Testing a 2-RDM bound against second-order perturbation theory: two C–C π bonds and one C–H σ bond of cyanoacetylene with its C1–C2 bond stretched to 1.40 Å

Cyanoacetylene (C₃HN, SMILES C#CC#N, with its heavy atoms numbered from the left), with its C1–C2 bond stretched from 1.20 to 1.40 Å. It lies along z. Bond lengths in Å: C1–H 1.05. We keep 6 electrons in 6 localized RHF/6-31G* orbitals, and freeze the other 20. Filled in the mean field: 1 = σ(C1–H), 2 = πx(C1–C2), 3 = πy(C1–C2). Empty: 4 = πx*(C1–C2), 5 = πy*(C1–C2), 6 = σ*(C1–H).

H = Σ h_pq E_pq + ½ Σ (pq|rs)(E_pq E_rs − δ_qr E_ps), where E_pq = a_p†a_q + b_p†b_q, and a and b annihilate up and down electrons. Our bounds are for this finite model, defined by these rounded integrals, with h_pq = h_qp, (pq|rs) = (qp|rs) = (rs|pq) and all others zero. All energies are in millihartree.
h11 = −2913, h22 = −2345, h33 = −2345, h44 = −2188, h55 = −2188, h66 = −1872, h16 = −276, h24 = −202, h35 = −202
(11|11) = 717, (11|22) = 351, (11|33) = 351, (11|44) = 405, (11|55) = 405, (11|66) = 666, (22|22) = 442, (22|33) = 408, (22|44) = 455, (22|55) = 422, (22|66) = 334, (33|33) = 442, (33|44) = 422, (33|55) = 455, (33|66) = 334, (44|44) = 492, (44|55) = 453, (44|66) = 382, (55|55) = 492, (55|66) = 382, (66|66) = 683
(12|12) = 20, (13|13) = 20, (14|14) = 37, (15|15) = 37, (16|16) = 155, (23|23) = 17, (24|24) = 138, (25|25) = 13, (26|26) = 11, (34|34) = 13, (35|35) = 138, (36|36) = 11, (45|45) = 19, (46|46) = 21, (56|56) = 21
(11|16) = 24, (11|24) = 130, (11|35) = 130, (22|16) = 69, (22|24) = −13, (22|35) = −11, (33|16) = 69, (33|24) = −11, (33|35) = −13, (44|16) = 86, (44|24) = 3, (44|35) = 2, (55|16) = 86, (55|24) = 2, (55|35) = 3, (66|16) = −26, (66|24) = 119, (66|35) = 119
(12|14) = 26, (12|26) = 13, (12|46) = 18, (13|15) = 26, (13|36) = 13, (13|56) = 18, (14|26) = 17, (14|46) = 25, (15|36) = 17, (15|56) = 25, (16|24) = 36, (16|35) = 36, (23|25) = −1, (23|34) = −1, (23|45) = 16, (24|35) = 112, (25|34) = 13, (26|46) = 15, (36|56) = 15

To see why a bound on the energy E of the lowest singlet is loose, we weaken the correlation. Let F = Σ ε_p n_p, where ε is the diagonal of the Fock matrix, and replace H by F + λ(H − F). Does the bound get the energy right to second order in λ, and which conditions make it do so? The variational 2-RDM (two-electron reduced density matrix) lower bound, or bootstrap, is a semidefinite program. Its unknowns are the one- and two-body moments (expectation values), and it minimizes ⟨H⟩ under conditions that the true state meets. The moments that it finds, the minimizer, need not be those of any state. They can be taken real, and averaged over spin rotations and the changes of orbitals' signs that leave H unchanged. We start with the sum rules ⟨N⟩ = 6, ⟨E_pq N⟩ = 6⟨E_pq⟩ and ⟨S²⟩ = 0, and with ⟨O†O⟩ ≥ 0 for every O that removes two electrons (the P condition), adds two (Q) or moves one (G). At each step we try further conditions, shortlist them by their results, and from that list keep the cheapest that gains at least three quarters as much as the best, as λ → 0 when we aim at weak coupling and otherwise at λ = 1.

For orbital 1, say, α1 = a1†a1, β1 = b1†b1, α1′ = 1 − α1, n1 = E11, m1 = 2 − n1, S1 is its spin, and z1, s1 and d1 project on zero, single and double occupation. A configuration lists the number of electrons in each orbital. The upper bound comes from a trial state, here the lowest singlet eigenvector, at −9378.883. Its main configurations, with their weights rounded down, are 222000 90.7%, 211110 2.8%, 202200 2.4%, 220020 2.4%, 022002 0.56%, 200220 0.32%. Numbers are computed in floating point unless they are called proved. Proved bounds are rounded outwards. Unproved energies and gains can be off by 1 in their last digit, as we round them so that they add up. Working uses the printed numbers, an expectation value given without working uses the unrounded moments, and a 0 may be a small number rounded.

The ε_p = h_pp + Σ_i [2(pp|ii) − (pi|pi)], summed over filled i, are −832, −422, −422, 188, 188 and 619. The mean-field determinant has ⟨H⟩ = −9279.
Second-order perturbation theory lowers the energy by λ² times the sum over excitations of a squared matrix element divided by the rise in F. That is 4(112² − 112·13 + 13²)/1220 ≈ 36.91 for 23→45, 138²/1220 ≈ 15.61 for 22→44, 138²/1220 ≈ 15.61 for 33→55, 155²/2902 ≈ 8.28 for 11→66, 4(17² − 17·36 + 36²)/2061 ≈ 1.89 for 12→46, 4(17² − 17·36 + 36²)/2061 ≈ 1.89 for 13→56, 37²/2040 ≈ 0.67 for 11→44, 37²/2040 ≈ 0.67 for 11→55 and 0.43 for the rest, which add up to 81.96.

At λ = 1, ½ and ¼, the lowest singlet's energy less the determinant's, divided by λ², is −99.883, −88.888 and −85.193. The gaps that P, Q and G leave, divided by λ², are 7.995, 4.105 and 3.014. Their limit as λ → 0 comes from another semidefinite program, for the first- and second-order changes in the moments, and is 2.412. It isn't zero, so P, Q and G get even the second-order energy wrong.

Step 1. We aim at weak coupling, and look at λ = ¼, with the lowest eigenvector there as the trial state. We show a few of the moments, rounded, in units of 10⁻⁶. We mostly pick ones that differ a lot from the trial state's, or that a test below depends on.
moment | meaning | trial state | minimizer
z1 | σ(C1–H) empty | 252 | 340
m1m2 | holes in σ(C1–H) times holes in πx(C1–C2) | 62 | 535
m1m3 | holes in σ(C1–H) times holes in πy(C1–C2) | 62 | 535
n4n6 | electrons in πx*(C1–C2) times electrons in σ*(C1–H) | 62 | 445
S1·S6 | spin correlation of σ(C1–H) and σ*(C1–H) | −52 | −25
E61² | a pair from σ(C1–H) to σ*(C1–H) | −28961 | −33247
E42E53 | electrons from πx(C1–C2) to πx*(C1–C2) and from πy(C1–C2) to πy*(C1–C2) | −87050 | −89353
Against the trial state, the minimizer changes the terms of H that move no electrons by +0.214. Among the others, it saves most on moving a pair from σ(C1–H) to σ*(C1–H) (−0.166), then two electrons from πx(C1–C2) and πy(C1–C2) to πx*(C1–C2) and πy*(C1–C2) (−0.117).
With K = n4 + n5 + n6 electrons excited, ⟨K(K − 1)⟩/⟨K⟩ would be 1 for double excitations alone. It is 1.01 in the trial state and 1.26 in the minimizer, whose excitations come in larger bunches.

To leading order, a double excitation's probability is the square of its amplitude, the moment that moves two electrons from given filled to given empty spin orbitals. So the sum of those squares, divided by half the number of excited electrons, should be at most 1 to that order. It is 0.997 in the trial state and 1.028 in the minimizer, which gets more amplitude than it pays for in excited electrons.

To find the numbered tests, we scan thousands of simple inequalities at the minimizer, and pick a few that it breaks, favouring short ones with a large estimated gain.

(1) W = 3 S1·S6 − S1·S5 vanishes unless σ(C1–H) has an unpaired electron. If only orbital 6 has one too, W ≥ −9/4, and if only 5 has, W ≥ −¼. If both have, W is ½ in the quartet and −½ ± ½√13 in the doublets. So, rounding down, W ≥ −(19/8) s1.
⟨(19/8) s1 + 3 S1·S6 − S1·S5⟩ = (19/8)(12) + 3(−25) − 15 = −61.5, which is impossible. The trial state gives 111.

(2) An odd number of electrons in σ*(C1–H) leaves a net spin. With Y = n6 − 1 and T = 2 S1 + S6, Y + 2Tz is odd, so its square is at least 1, and averaging over rotations gives 3Y² + 4T² ≥ 3.
⟨Y²⟩ = ⟨1 − n6 + 2 d6⟩ = 1000000 − 669 + 2(283) = 999897
⟨T²⟩ = ⟨3 s1 + ¾ s6 + 4 S1·S6⟩ = 3(12) + ¾(103) + 4(−25) = 13.25
⟨3Y² + 4T² − 3⟩ = 3(999897) + 4(13.25) − 3000000 = −256, which is impossible. The trial state gives 591.

Erdahl's T1 condition is ⟨O†O + OO†⟩ ≥ 0 for any sum O of products of three annihilators. The three-body terms cancel. T2 is like T1, but for products of a creator followed by two annihilators. T2′ extends T2 by letting each of its two squares add its own single annihilators, on any of the same orbitals, to O. Three sets in braces give the orbitals for each of O's three factors. Doublet or quartet limits O to that spin. We can ask that a few orbitals have a positive reduced density matrix, with only the electron numbers and spins that the other orbitals can complete. Its higher moments are new unknowns, shared with any other condition on those orbitals.
A condition's cost is its number of Lagrange multipliers: one for an equation or inequality, and r(r + 1)/2 for each spin block with r rows, which makes 2034 for P, Q and G.
Several candidates are chosen in advance, with each factor on all the filled or all the empty orbitals. They include two blocks of T2′ that we already expect, together, to get the second order right. To search for good orbitals for another condition, we estimate the gains of many choices at the λ that we look at, solve with up to three of the most promising, and list the best at that λ. Other candidates may just take the orbitals of a numbered test. In all we solve with 19 conditions, and list 13.
condition | cost | gap/λ² at 1 | at ½ | at ¼ | as λ → 0
density matrix of {1,6} | 15 | 7.923 | 4.067 | 2.945 | 2.273
density matrix of {1,5,6} | 105 | 7.519 | 3.774 | 2.662 | 2.069
density matrices of {1,2,6}, {1,3,6} and {1,4,6} | 315 | 6.957 | 3.077 | 2.092 | 1.679
T2′ on {1,3}†{1,3}{5,6} | 336 | 6.945 | 2.948 | 1.945 | 1.469
doublet T1 on {1,2,3}{1,2,3}{4,5,6} | 378 | 5.419 | 1.827 | 1.042 | 0.684
T1 on {1,2,3}{1,2,3}{4,5,6} | 423 | 4.784 | 1.429 | 0.674 | 0.385
T2 on {1,2,3}†{4,5,6}{4,5,6} | 423 | 7.995 | 4.105 | 3.014 | 2.412
T2 on {1,2,6}†{1,2}{1,4,6} | 681 | 6.704 | 2.725 | 1.675 | 1.181
T2′ on {1,2,3}†{4,5,6}{4,5,6} | 825 | 4.903 | 1.483 | 0.683 | 0.218
T2′ on {4,5,6}†{1,2,3}{1,2,3} | 825 | 5.452 | 1.962 | 1.140 | 0.627
T2′ on {1,2,3}†{4,5,6}{4,5,6} plus T2′ on {4,5,6}†{1,2,3}{1,2,3} | 1650 | 4.767 | 1.370 | 0.529 | 0.000
T2 on {1,2,3}†{1,2,3}{4,5,6} | 1863 | 5.146 | 1.446 | 0.591 | 0.272
doublet T1 | 2485 | 2.978 | 0.906 | 0.327 | 0.139
The cheapest that gets the second order right, to these digits, is T2′ on {1,2,3}†{4,5,6}{4,5,6} plus T2′ on {4,5,6}†{1,2,3}{1,2,3}. We keep T1 on {1,2,3}{1,2,3}{4,5,6}.

Step 2. We aim at weak coupling, and look at λ = ¼, with the lowest eigenvector there as the trial state.
moment | meaning | trial state | minimizer
z1 | σ(C1–H) empty | 252 | 282
m1m2 | holes in σ(C1–H) times holes in πx(C1–C2) | 62 | 224
m1m3 | holes in σ(C1–H) times holes in πy(C1–C2) | 62 | 224
S1·S5 | spin correlation of σ(C1–H) and πy*(C1–C2) | 15 | 44
E52E43 | electrons from πx(C1–C2) to πy*(C1–C2) and from πy(C1–C2) to πx*(C1–C2) | 33291 | 35643

The ratio of squared amplitudes to excited pairs is now 1.000.

(3) The spin of πy*(C1–C2) can couple to σ(C1–H) only while that holds one electron, and S1·S5 is −¾ in a singlet and ¼ in a triplet. So S1·S5 ≤ ¼ s1.
⟨¼ s1 − S1·S5⟩ = ¼(48) − 44 = −32, which is impossible. The trial state gives 15.2.

(4) The spin of σ(C1–H) can't pair fully with πy(C1–C2) and σ*(C1–H) at once. They have spin j ≤ 1, and its product with a spin ½ is at least −(j + 1)/2. So S1·(S3 + S6) ≥ −s1.
⟨s1 + S1·S3 + S1·S6⟩ = 48 + (−38) + (−49) = −39, which is impossible. The trial state gives 34.

Three-positivity is ⟨O†O⟩ ≥ 0 for every O with terms of degree one and three, with the three-body moments as new unknowns.
We solve with 16 conditions, and list 10.
condition | cost | gap/λ² at 1 | at ½ | at ¼ | as λ → 0
(3) for every choice of orbitals | 30 | 4.778 | 1.341 | 0.558 | 0.337
density matrix of {1,3,6} | 105 | 4.752 | 1.396 | 0.599 | 0.324
density matrices of {1,2,6}, {1,3,6}, {1,4,5} and {1,5,6} | 420 | 4.728 | 1.340 | 0.558 | 0.315
T1 on {1,2,3}{4,5,6}{4,5,6} | 423 | 4.529 | 1.261 | 0.543 | 0.335
T2′ on {4,5,6}†{1,2,3}{1,2,3} | 825 | 4.096 | 1.226 | 0.595 | 0.341
T2 on {1,6}†{1,6}{1,2,3,4,5} | 912 | 3.856 | 1.175 | 0.441 | 0.199
three-positivity on {1,4,5} | 1094 | 4.783 | 1.376 | 0.587 | 0.358
T2′ on {1,6}†{1,6}{2,3,4,5} | 1126 | 3.779 | 1.158 | 0.430 | 0.191
T2′ on {1,2,3}†{4,5,6}{4,5,6} plus T2′ on {4,5,6}†{1,2,3}{1,2,3} | 1650 | 3.886 | 0.930 | 0.260 | 0.000
T2 on {4,5,6}†{1,2,3}{4,5,6} | 1863 | 4.464 | 1.231 | 0.542 | 0.323
The cheapest that gets the second order right, to these digits, is T2′ on {1,2,3}†{4,5,6}{4,5,6} plus T2′ on {4,5,6}†{1,2,3}{1,2,3}. We keep T2′ on {1,2,3}†{4,5,6}{4,5,6} plus T2′ on {4,5,6}†{1,2,3}{1,2,3}.

Step 3. We aim at full strength, and look at λ = 1. The unit is now 10⁻⁴.
moment | meaning | trial state | minimizer
z1 | σ(C1–H) empty | 69 | 89
m1n4 | holes in σ(C1–H) times electrons in πx*(C1–C2) | 47 | 163
m1n5 | holes in σ(C1–H) times electrons in πy*(C1–C2) | 47 | 163
E41E12 | electrons from σ(C1–H) to πx*(C1–C2) and from πx(C1–C2) to σ(C1–H) | −2 | −44
E42E53 | electrons from πx(C1–C2) to πx*(C1–C2) and from πy(C1–C2) to πy*(C1–C2) | −3138 | −3425
Against the trial state, the minimizer changes the terms of H that move no electrons by +6.88. Among the others, it saves most on moving two electrons from πx(C1–C2) and πy(C1–C2) to πx*(C1–C2) and πy*(C1–C2) (−6.06).

(5) This tests the amplitude for moving an electron from πx(C1–C2) to πx*(C1–C2) with the T1 operators u = b1a4a6, v = a1b2a6 and w = a1a4b6, writing (u,v) for ⟨u†v + vu†⟩.
(u,u) = ⟨β1α4α6 + β1′α4′α6′⟩ = ⟨½ m1 − ¼ m1n4 − ¼ m1n6 + ¼ n4n6 − ⅓ S1·S4 − ⅓ S1·S6 + ⅓ S4·S6⟩ = ½(202) − ¼(163) − ¼(334) + ¼(124) − ⅓(7) − ⅓(−1) + ⅓(−14) ≈ 1.1
(v,v) = ⟨α1β2α6 + α1′β2′α6′⟩ = ⟨½ n6 + ¼ m1m2 − ¼ m1n6 − ¼ m2n6 − ⅓ S1·S2 + ⅓ S1·S6 − ⅓ S2·S6⟩ = ½(176) + ¼(140) − ¼(334) − ¼(117) − ⅓(−15) + ⅓(−1) − ⅓(2) = 14.25
(w,w) = ⟨α1α4β6 + α1′α4′β6′⟩ = ⟨½ m1 − ¼ m1n4 − ¼ m1n6 + ¼ n4n6 + ⅓ S1·S4 − ⅓ S1·S6 − ⅓ S4·S6⟩ = ½(202) − ¼(163) − ¼(334) + ¼(124) + ⅓(7) − ⅓(−1) − ⅓(−14) ≈ 15.1
(u,v) = ⟨−a4†b1†b2a1⟩ = ⟨⅙ E42m1 − ⅓ E41E12⟩ = ⅙(16) − ⅓(−44) ≈ 17.3
(u,w) = ⟨−a1†b6†b1a6⟩ = ⟨⅔ S1·S6⟩ = ⅔(−1) ≈ −0.7
(v,w) = ⟨−a4†b6†b2a6⟩ = ⟨−⅙ E42n6 − ⅓ E62E46⟩ = −⅙(5) − ⅓(−19) = 5.5
For O = 5u − 4v + w, (O,O) = 25(1.1) + 16(14.25) + 15.1 − 40(17.3) + 10(−0.7) − 8(5.5) ≈ −472, which is impossible. The trial state gives 376.

(6) The spin of σ(C1–H) can't pair fully with πx(C1–C2) and πy(C1–C2) at once. They have spin j ≤ 1. So S1·(S2 + S3) ≥ −s1.
⟨s1 + S1·S2 + S1·S3⟩ = 23 + (−15) + (−15) = −7, which is impossible. The trial state gives 9.5. Mixing in 7/16.5 ≈ 42% of the trial state would repair it, so alone it can close at most that much of the gap.

We solve with 10 conditions, and list 7.
condition | cost | gap/λ² at 1 | at ½ | at ¼ | as λ → 0
(6) alone | 1 | 3.867 | 0.922 | 0.260 | 0.000
T1 on {1,2,3}{4,5,6}{4,5,6} | 423 | 3.808 | 0.891 | 0.256 | 0.000
density matrix of {1,2,4,6} | 860 | 2.903 | 0.659 | 0.181 | 0.000
quartet T2 on {1,2,3,4,6}†{1,3,5,6}{2,3,5,6} | 1275 | 2.906 | 0.696 | 0.207 | 0.000
T1 on {1,3,6}{4,5,6}{1,2,3,4,5} | 1602 | 2.523 | 0.621 | 0.186 | 0.000
doublet T2 on {1,2,4,6}†{1,2,6}{1,2,4,6} | 1830 | 3.284 | 0.778 | 0.227 | 0.000
T2 on {1,2,3}†{1,2,3}{4,5,6} | 1863 | 3.740 | 0.841 | 0.224 | 0.000
We keep T1 on {1,3,6}{4,5,6}{1,2,3,4,5}.

Step 4. We aim at full strength, and look at λ = 1.
moment | meaning | trial state | minimizer
n5 | electrons in πy*(C1–C2) | 883 | 941
z1 | σ(C1–H) empty | 69 | 77
S4·S5 | spin correlation of πx*(C1–C2) and πy*(C1–C2) | −114 | −141
E42E53 | electrons from πx(C1–C2) to πx*(C1–C2) and from πy(C1–C2) to πy*(C1–C2) | −3138 | −3390
E53E24 | electrons from πy(C1–C2) to πy*(C1–C2) and from πx*(C1–C2) to πx(C1–C2) | 985 | 1084
Against the trial state, the minimizer changes the terms of H that move no electrons by +4.36. Among the others, it saves most on moving two electrons from πx(C1–C2) and πy(C1–C2) to πx*(C1–C2) and πy*(C1–C2) (−5.25).

(7) This tests the amplitude for moving two electrons from πy(C1–C2) and πx*(C1–C2) to πx(C1–C2) and πy*(C1–C2) with the T2 operators u = b1†a1a3, v = b2†a2a3 and w = b4†a2a5.
(u,u) = ⟨α1β1′α3 + α1′β1α3′⟩ = ⟨½ m1 − z1 + ⅔ S1·S3⟩ = ½(183) − 77 + ⅔(−17) ≈ 3.2
(v,v) = ⟨α2β2′α3 + α2′β2α3′⟩ = ⟨½ m2 − z2 + ⅔ S2·S3⟩ = ½(931) − 300 + ⅔(−135) = 75.5
(w,w) = ⟨α2β4′α5 + α2′β4α5′⟩ = ⟨½ n5 + ¼ m2n4 − ¼ m2n5 − ¼ n4n5 + ⅓ S2·S4 + ⅓ S2·S5 + ⅓ S4·S5⟩ = ½(941) + ¼(1517) − ¼(389) − ¼(389) + ⅓(−179) + ⅓(77) + ⅓(−141) ≈ 574
(u,v) = ⟨−a1†b2†b1a2⟩ = ⟨⅔ S1·S2⟩ = ⅔(−15) = −10
(u,w) = 0
(v,w) = ⟨−a5†b2†b4a3⟩ = ⟨−⅙ E23E54 − ⅓ E53E24⟩ = −⅙(−1003) − ⅓(1084) ≈ −194
For O = 4u + 3v + w, (O,O) = 16(3.2) + 9(75.5) + 574 + 24(−10) + 8(0) + 6(−194) ≈ −99, which is impossible. The trial state gives 39.

We solve with 8 conditions, and list 6.
condition | cost | gap/λ² at 1 | at ½ | at ¼ | as λ → 0
(7) with any coefficients | 6 | 2.486 | 0.617 | 0.186 | 0.000
T1 on {1,2,3}{4,5,6}{4,5,6} | 423 | 2.488 | 0.613 | 0.186 | 0.000
density matrix of {1,2,4,6} | 860 | 2.281 | 0.531 | 0.151 | 0.000
T2 on {1,2,3}†{1,2,3}{4,5,6} | 1863 | 2.446 | 0.575 | 0.169 | 0.000
T2 on {1,2,4,6}†{1,4,6}{1,2,4,6} | 2130 | 2.455 | 0.591 | 0.178 | 0.000
all of T1 | 2695 | 2.136 | 0.527 | 0.147 | 0.000
We keep all of T1.

At λ = 1 the gap is now 2.136, and the error in the second-order energy has gone from 2.412 to 0.000. Leaving out each addition in turn would lose 0.000, 0.842, 0.000 and 0.387 at λ = 1. For comparison, P, Q and G would leave 2.978 with all of T1 at a cost of 2695, or 1.079 with all of T2′ at a cost of 30201.

For the conditions that we kept, the Lagrange multipliers write H as a constant plus terms with nonnegative expectation values (a sum-of-squares certificate, too long to print). Rounding them and the trial state, checking in exact arithmetic and rounding the result outwards proves −9381.020 ≤ E ≤ −9378.883.
Evaluating the certificate in the trial state shows where the remaining gap is, rounded so as to add up: 0.028 in P, 0.001 in Q, 1.313 in G, 0.374 in T2′ on {1,2,3}†{4,5,6}{4,5,6} plus T2′ on {4,5,6}†{1,2,3}{1,2,3} and 0.420 in all of T1. The other conditions have under 0.001 each.